Three protons and four neutrons in the 0f7/2 shell with an attraction in J = 1 pairs alone: bounds on the lowest T = 1/2 level

Three protons and four neutrons occupy one j = 7/2 orbit, a finite basis of 16 states. In MeV,
H = −n₁,
where n_J counts the pairs of angular momentum J = 0, …, 7 (isospin 1 for even J, 0 for odd). The lowest level thus has as many J = 1 pairs as its quantum numbers permit. Bound E, the lowest of the 180 levels with isospin T = 1/2 and any total spin I.

After allowing for any numerical error, bounds are rounded outwards (lower ones down, upper ones up). Gaps and percentages come from the printed numbers.

⟨H⟩ depends only on the mean n_J ≥ 0, so minimizing it under any conditions that every state obeys bounds E from below. There are 7·6/2 = 21 pairs, so E ≥ 21·(−1) = −21. Written as a sum over pairs, T² fixes Y = n₀ + n₂ + n₄ + n₆ at T(T + 1)/2 + 3·7·5/8 = 27/2. These sum rules give −7.50, at n₀ = 27/2 and n₁ = 15/2.

The square of the rank-k multipole operator (k = 1, …, 7) can't be negative. Recoupled into pairs, it is G_k = 7 + 2 Σ R_k(J) n_J ≥ 0, with R_k(J) = −8(−1)^J{7/2 7/2 J; 7/2 7/2 k} (a 6j symbol). The isovector one (k ≥ 1) is G′_k = 21 + 2 (Σ_(J even) − 3 Σ_(J odd)) R_k(J) n_J ≥ 0. The SO(5) quasi-spin Casimir gives n₀ = [(7 − v)(15 − v)/4 + t(t + 1) − 3/4]/8 at seniority v and reduced isospin t. State counting allows (v, t) = (1, 1/2), (3, 3/2), (3, 1/2), (5, 3/2), (5, 1/2) and (7, 1/2), with n₀ = 21/8, 15/8, 3/2, 1, 5/8 and 0, so n₀ ≤ 21/8.

Of these 15 inequalities the minimum violates seven. Each step imposes the violated one that raises the bound most. Only the closest runners-up are named, and bounds come from the unrounded minima.
1. G′₇ = 21 − (12870 n₀ + 30030 n₁ + 6006 n₂ + 8190 n₃ + 910 n₄ + 630 n₅ + 30 n₆ + 6 n₇)/6435 is −41 there. Imposing G′₇ ≥ 0 gives E ≥ −4.49, at n₁ ≈ 4.49, n₆ = 27/2 and n₇ ≈ 3.01. In its place, G₁ (which was −34) would give no gain, G₃ (which was −29) would give no gain and G₅ (which was −21) would give no gain.
2. G₃ = 7 − (462 n₀ + 286 n₁ + 22 n₂ − 186 n₃ − 202 n₄ + 6 n₅ + 238 n₆ − 98 n₇)/231 is −11.2 there. Imposing G₃ ≥ 0 gives E ≥ −4.32, at n₁ ≈ 4.318, n₄ ≈ 5.725, n₆ ≈ 7.775 and n₇ ≈ 3.182. In its place, G′₂ (which was −18) would give −4.43.
3. G′₂ = 21 + (210 n₀ − 510 n₁ + 98 n₂ − 30 n₃ − 70 n₄ + 330 n₅ − 70 n₆ − 294 n₇)/105 is −17.9 there. Imposing G′₂ ≥ 0 gives E ≥ −4.24, at n₁ ≈ 4.24, n₄ ≈ 6.36, n₅ ≈ 2.98, n₆ ≈ 7.14 and n₇ ≈ 0.281. In its place, G₅ (which was −0.33) would give −4.31.
4. G₁ = 7 − (126 n₀ + 118 n₁ + 102 n₂ + 78 n₃ + 46 n₄ + 6 n₅ − 42 n₆ − 98 n₇)/63 is −0.67 there. Imposing G₁ ≥ 0 gives E ≥ −4.12, at n₁ = 329/80, n₄ ≈ 6.24, n₅ ≈ 2.94, n₆ ≈ 7.26 and n₇ ≈ 0.450.
Now all 15 hold, and G′₇ is no longer tight. The linear program's multipliers give a certificate, in which no term after the first is negative in this sector. Using Σ n_J = 21,
H = −329/80 + (7/15) n₀ + (1/5) n₂ + (11/35) n₃ + (11/80) G₃ + (1/16) G′₂ + (3/16) G₁ + (7/30) (Y − 27/2) ≥ −329/80.
Leaving out one group at a time, the linear program falls to −4.84 without the G′_k and to −4.25 without the odd-rank G_k, and can spare seniority or the even-rank G_k.

Trial states in this sector bound E from above. The one of seniority 1, with n_J ≈ 2.63, 0.63, 2.01, 1.46, 3.63, 2.29, 5.24, 3.13, gives E ≤ −0.62. The best T = 1/2 vector in 313 determinants (20 ms), with n_J ≈ 0.11, 2.74, 1.65, 1.58, 4.57, 2.04, 7.17, 1.14, gives E ≤ −2.74. The best vector's excess of 1.38 MeV over −4.12 comes from the certificate's terms (multiplier times value in the unrounded state), led by (11/35)·1.58 for n₃ (36%), (1/5)·1.65 for n₂ (24%), (1/16)·4.38 for G′₂ (20%), (11/80)·1.53 for G₃ (15%) and (7/15)·0.114 for n₀ (4%).

For O of the form a†a†a† (T1) or a†a†a (T2), the three-body terms of O†O + OO† ≥ 0 cancel, which leaves 37 matrix conditions on the n_J, of size ≤ 8. Step 4 violates 21, above all T2 at rank 1/2 and isospin 1/2. That one implies −42 n₀ − 96 n₁ + 212 n₃ + 89 n₄ − 41 n₅ − 51 n₆ + 35 n₇ ≥ 0, where step 4 has −314, and this cut alone gives −3.55. With all 37, a minimum (uncertified) has n_J ≈ 0.05, 2.92, 1.34, 1.36, 4.97, 2.27, 7.15, 0.95.
conditions | E ≥ | gap | time
sum rules | −7.50 | 226% | <1 ms
linear program | −4.12 | 65% | 2 ms
+ T1 | −3.55 | 38% | 30 ms
+ T2 | −2.92 | 8.5% | 70 ms
Gaps to the upper bound are shares of the 2.11 MeV of binding below −0.63, the mean energy of all T = 1/2 states. So −2.92 ≤ E ≤ −2.74 MeV, with the lower bound from the T2 row, whose own certificate isn't printed.

For 7 nucleons, each isospin has its own value of Y, and so its own two lower bounds and upper bound:
T | levels | linear program | + T1, T2 | E ≤
1/2 | 180 | −4.12 | −2.92 | −2.74
3/2 | 111 | −3.60 | −2.41 | −1.79
5/2 | 21 | −2.56 | −1.57 | −0.86
7/2 | 1 | 0.00 | 0.00 | 0.01
This proves that T = 1/2 lies lowest, by at least 0.33 MeV.